Quantum bond vibrations in the dication of pyracylene, C₁₄H₈²⁺

In a Su–Schrieffer–Heeger model without Coulomb terms, 12 π electrons in all, each of spin ½, move on 14 carbon atoms, bonded along 1–2–3–4–5–6–7–8–9–10–11–12–13–14–6, 1–12, 3–13, 9–14. The one-electron matrix h has −t on each of the 17 bonds, and each t is the coordinate of its own untruncated oscillator, with the potential (t − 1)²/κ and the quantum ω. In units of an unstrained bond's hopping, κ = 0.4 and ω = 0.1. Enclose the ground energy E, counted from the free oscillators' zero-point energy.

Bounds are rounded outwards (lower ones down, upper ones up), and both terms of a bond's energy are rounded so as to lower it. The tables' gaps come from the printed numbers.

At t = 1, det(x + h) = x(x − 1)³(x + 1)²(x − 2)(x + 2)(x² + 2x − 1)(x² − 3)(x² − x − 4). The occupied Hückel levels are −2.562, −2.000, −1.732, −1.000, −1.000, −1.000, which before rounding give −18.587. A Lewis structure that doubles 1–2, 3–13, 4–5, 6–14, 7–8, 9–10, at t = 1.4, gives E ≤ −6·2.4 = −14.4.

At any geometry the electrons' energy is at least −tr|X| − 2μ, with X = h − μ, and tr|X| ≤ tr(A + XA⁻¹X)/2 for every matrix A > 0. That is quadratic in the t's, so H lies above a set of softened harmonic oscillators. For μ = 0 and a diagonal A, each atom adds −A/2. A bond gains −ct², with c the mean of 1/A on its two atoms, and its ground energy is −c/(1 − κc) + (ω/2)(√(1 − κc) − 1).
A = 2, as in McClelland's bound, gives E ≥ −14·1 − 17(0.625 + 0.0053) = −24.7151. Better, take A = 1.8 on the eight atoms with two bonds and 2.2 on the six atoms with three bonds:
four bonds of type 2–2: c = 5/9, 1 − κc = 7/9, energy −0.7143 − 0.006
eight bonds of type 2–3: c = 50/99, 1 − κc = 79/99, energy −0.633 − 0.0054
five bonds of type 3–3: c = 5/11, 1 − κc = 9/11, energy −0.5556 − 0.0048
So E ≥ −(8·1.8 + 6·2.2)/2 − 4·0.7203 − 8·0.6384 − 5·0.5604 = −24.5904.

From above, relaxing the bonds to t = 1 + κp, with p the bond order, moves the levels to −3.10, −2.41, −2.16, −1.28, −1.24, −1.23, at an elastic cost of 2.118. From the unrounded levels, that determinant gives E ≤ −20.695, and mixing in states with one phonon and one electron–hole pair gives E ≤ −20.741 (30 ms). The unrounded levels' HOMO–LUMO gap goes from 0.586 to 0.778. The tables give upper minus lower bound relative to the upper bound's gain over Hückel, here 2.154. The choice A = |X|, with μ at the Fermi level, makes the inequality exact at one geometry. At the relaxed one its diagonal is 1.59, 1.59, 1.93, 1.67, 1.67, 1.93, 1.59, 1.59, 1.93, 1.67, 1.67, 1.93, 1.87, 1.87. The first two rows are worked above, and each later bound is a separate certificate with a full matrix A.
A | E ≥ | gap
a number | −24.7151 | 184%
by number of bonds | −24.5904 | 179%
|X| with every t ≈ 1.22 | −20.981 | 11%
|X| at the relaxed geometry | −20.906 | 7.7%
optimized (20 ms) | −20.893 | 7.1%

At the relaxed geometry the comparison potential touches the true one and is convex, so for classical nuclei that geometry is the global minimum (to 10⁻⁶ in energy). The optimized A leaves frequencies of 0.65 to 0.88 times ω. Against the determinant it loses 0.198, 3.1% of that in the potential's minimum and 96.9% in zero-point energy, while the phonon admixture gains 0.046. Uncertified:
bonds | Hückel p | relaxed t | mean t in the lower bound
1–2, 7–8 | 0.56 | 1.23 | 1.23
1–12, 2–3, 6–7, 8–9 | 0.56 | 1.23 | 1.22
3–4, 5–6, 9–10, 11–12 | 0.59 | 1.24 | 1.23
3–13, 6–14, 9–14, 12–13 | 0.39 | 1.14 | 1.15
4–5, 10–11 | 0.66 | 1.26 | 1.26
13–14 | 0.72 | 1.30 | 1.29

one change | range of relaxed t | E ≥, relaxed A | E ≥, optimized A | E ≤ | gap
ω = 0.03 | as above | −20.759 | −20.756 | −20.709 | 2.2%
ω = 0.3 | as above | −21.327 | −21.256 | −20.816 | 20%
ω = 0.5 | as above | −21.748 | −21.589 | −20.876 | 31%
ω = 1 | as above | −22.801 | −22.339 | −20.990 | 56%
κ = 0.1 | 1.04 to 1.07 | −19.171 | −19.168 | −19.126 | 7.8%
κ = 0.2 | 1.07 to 1.15 | −19.751 | −19.745 | −19.664 | 7.5%
κ = 0.3 | 1.11 to 1.22 | −20.329 | −20.320 | −20.203 | 7.2%
κ = 1.2 | 1.37 to 1.98 | unstable | −25.489 | −25.061 | 6.6%
κ = 1.5 | 1.44 to 2.25 | unstable | −27.261 | −26.690 | 7.0%